Bounds on the spin states of a dimer of σ-, π- and δ-bonded ions with eight electrons

The cluster has eight orbitals and eight electrons, with model parameters in eV:
- ion A: orbitals σ, π, π′ and δ at ε = 0; U = 2.5, J = 0.5
- ion B: orbitals σ, π, π′ and δ at ε = −2; U = 2.5, J = 0.5
Each atom has Σ εᵢnᵢ + U Σ nᵢ↑nᵢ↓, plus Kanamori's (U − 5J/2)nᵢnⱼ − 2J Sᵢ·Sⱼ + J(c†ᵢ↑c†ᵢ↓cⱼ↓cⱼ↑ + h.c.) for each pair of its orbitals. The hopping −t Σσ (c†ᵢσ cⱼσ + h.c.) has t = 0.8 for A(σ)–B(σ); t = 0.4 for A(π)–B(π) and A(π′)–B(π′); t = 0.1 for A(δ)–B(δ).

E(S) is this finite model's lowest energy with total spin S, measured from 4 eV, the rounded minimum without hopping. Which spin is lowest, and how much of the Hilbert space does a proof need?

Bounds are rounded outwards (lower ones down, upper ones up, after a tiny safety margin that can shift even round values). Unless stated otherwise, differences and percentages come from the printed numbers.

Write n(s) for an atom with n electrons and spin s. The atomic multiplets used below are
- A: 2(1) at 1; 3(3/2) at 3; 3(1/2) at 4.5 and 6; 4(2) at 6; 4(1) at 8 and 9; 5(3/2) at 13; 5(1/2) at 14.5
- B: 3(3/2) at −3; 3(1/2) at −1.5; 4(2) at −2; 4(1) at 0 and 1; 5(3/2) at 3; 5(1/2) at 4.5 and 6; 6(1) at 9

Sort the states of spin S into classes by the multiplet on each atom. If a state's parts have lengths xₖ, then ⟨H⟩ ≥ Σ fₖxₖ² − 2Σ τₖₗxₖxₗ, where fₖ is class k's atomic energy and τₖₗ, for l < k, is the norm of the hopping between two classes. So this comparison matrix's lowest eigenvalue bounds E(S) from below. H also conserves the parity of the electron count in each of {A(σ), B(σ)}, {A(π), B(π)}, {A(π′), B(π′)} and {A(δ), B(δ)}, so each parity sector can have its own matrix, and E(S) is at least the least of their bounds. Numerically a lowest state lies in (even, even, even, even) for S = 0 and 3. There the matrix has 38 classes for S = 0 and five classes for S = 3, of which the table lists the main ones.

class | A B | f | τ to earlier rows, S = 0 | τ to earlier rows, S = 3 | x² at the bound, S = 0 | true weight
1 | 4(2) 4(2) | 0 | – | – | 0.689 | 0.760
2 | 3(3/2) 5(3/2) | 2 | 1.10 to 1 | 0.696 to 1 | 0.214 | 0.187
3 | 4(1) 4(2) | 2 | no such state | 0.714 to 2 | – | –
4 | 4(2) 4(1) | 2 | no such state | 0.714 to 2 | – | –
5 | 4(1) 4(1) | 4 | 0.853 to 2 | no such state | 0.020 | 0.014
6 | 3(1/2) 5(1/2) | 5 | 1.18 to 5 | no such state | 0.007 | 0.001
7 | 4(1) 4(1) | 8 + 1 − 4 = 5 | 0.569 to 2, 0.665 to 6 | no such state | 0.007 | <10⁻⁵
8 | 4(1) 4(1) | 9 − 4 = 5 | 0.569 to 2, 0.665 to 6 | no such state | 0.007 | <10⁻⁵
9 | 2(1) 6(1) | 6 | 1.28 to 2, 0.928 to 6 | no such state | 0.012 | 0.007
10 | 4(1) 4(1) | 6 | 0.641 to 2, 0.464 to 6 | no such state | 0.006 | 0.003
11 | 5(3/2) 3(3/2) | 6 | 1.10 to 1, 0.853 to 5, 0.569 to 7, 0.569 to 8, 0.641 to 10 | 0.696 to 1, 0.714 to 3, 0.714 to 4 | 0.031 | 0.027
12 | 3(1/2) 5(1/2) | 4.5 + 6 − 4 = 6.5 | 0.980 to 7, 0.542 to 9, 0.542 to 10 | no such state | 0.001 | <10⁻⁵
13 | 3(1/2) 5(1/2) | 6 + 4.5 − 4 = 6.5 | 0.980 to 8, 0.542 to 9, 0.542 to 10 | no such state | 0.001 | <10⁻⁵
14 | 5(1/2) 3(1/2) | 9 | 1.18 to 5, 0.665 to 7, 0.665 to 8, 0.464 to 10 | no such state | 0.002 | 0.0002
the rest | … | … | … | … | 0.003 | 0.0004

With their entries unrounded, the whole matrices' lowest eigenvalues are at least −0.848 and −0.374. Next, keep all states below a cut in f. Alone they give an upper bound. Keeping their coupling to the rest, whose own block is replaced by floors from its comparison matrix, gives a lower bound. For S = 0 the cuts keep 1, 17, 462, 1412 and 1646 of 1764 states. The last row is a verified diagonalization, and the others took 75 s in all.

method | E(0) | E(1) | E(2) | E(3)
classes by charge alone | ≥ −1.698 | ≥ −1.578 | ≥ −1.100 | ≥ −0.672
classes by multiplet | ≥ −0.868 | ≥ −0.913 | ≥ −0.775 | ≥ −0.436
classes by multiplet and parity | ≥ −0.848 | ≥ −0.809 | ≥ −0.650 | ≥ −0.374
cut at 1 eV | [−0.848, 0.001] | [−0.809, 0.001] | [−0.650, 0.001] | [−0.374, 0.001]
cut at 3 eV | [−0.848, −0.487] | [−0.809, −0.451] | [−0.650, −0.373] | [−0.329, −0.241]
cut at 6 eV | [−0.838, −0.516] | [−0.765, −0.474] | [−0.558, −0.386] | [−0.329, −0.241]
cut at 10 eV | [−0.754, −0.748] | [−0.686, −0.681] | [−0.546, −0.544] | [−0.329, −0.328]
cut at 16 eV | [−0.752, −0.751] | [−0.685, −0.684] | [−0.546, −0.545] | [−0.329, −0.328]
all states | [−0.7519, −0.7518] | [−0.6844, −0.6843] | [−0.5460, −0.5459] | [−0.3288, −0.3287]

For S = 0 the multiplet bound in the sector shown misses the last row's upper end by 0.0962 eV, or 13% of |E(0)|, which measures the gain from hopping. Making the true state's couplings between classes all negative accounts for 0.1% of the unrounded slack; that part is interference around loops of classes. The ground state is a singlet, as the same diagonalization puts the spins not shown at or above −0.01 eV, and the triplet is 67.4 to 67.6 meV higher. Given its upper bound, the rows down to the cut at 10 eV already exclude the other spins shown.

With every hopping scaled, the bound by multiplet and parity and a numerical eigenvector give these brackets.

factor | E(0) | E(1) | E(2) | E(3) | width/|E(0)|
0.25 | [−0.05061, −0.05023] | [−0.04564, −0.04526] | [−0.03563, −0.03528] | [−0.02047, −0.02023] | 0.76%
0.5 | [−0.2037, −0.1977] | [−0.1849, −0.1787] | [−0.1460, −0.1401] | [−0.0848, −0.0812] | 3.0%
1.5 | [−2.077, −1.590] | [−2.179, −1.457] | [−1.645, −1.176] | [−0.884, −0.743] | 31%
2 | [−3.892, −2.648] | [−4.142, −2.443] | [−2.992, −1.975] | [−1.543, −1.295] | 47%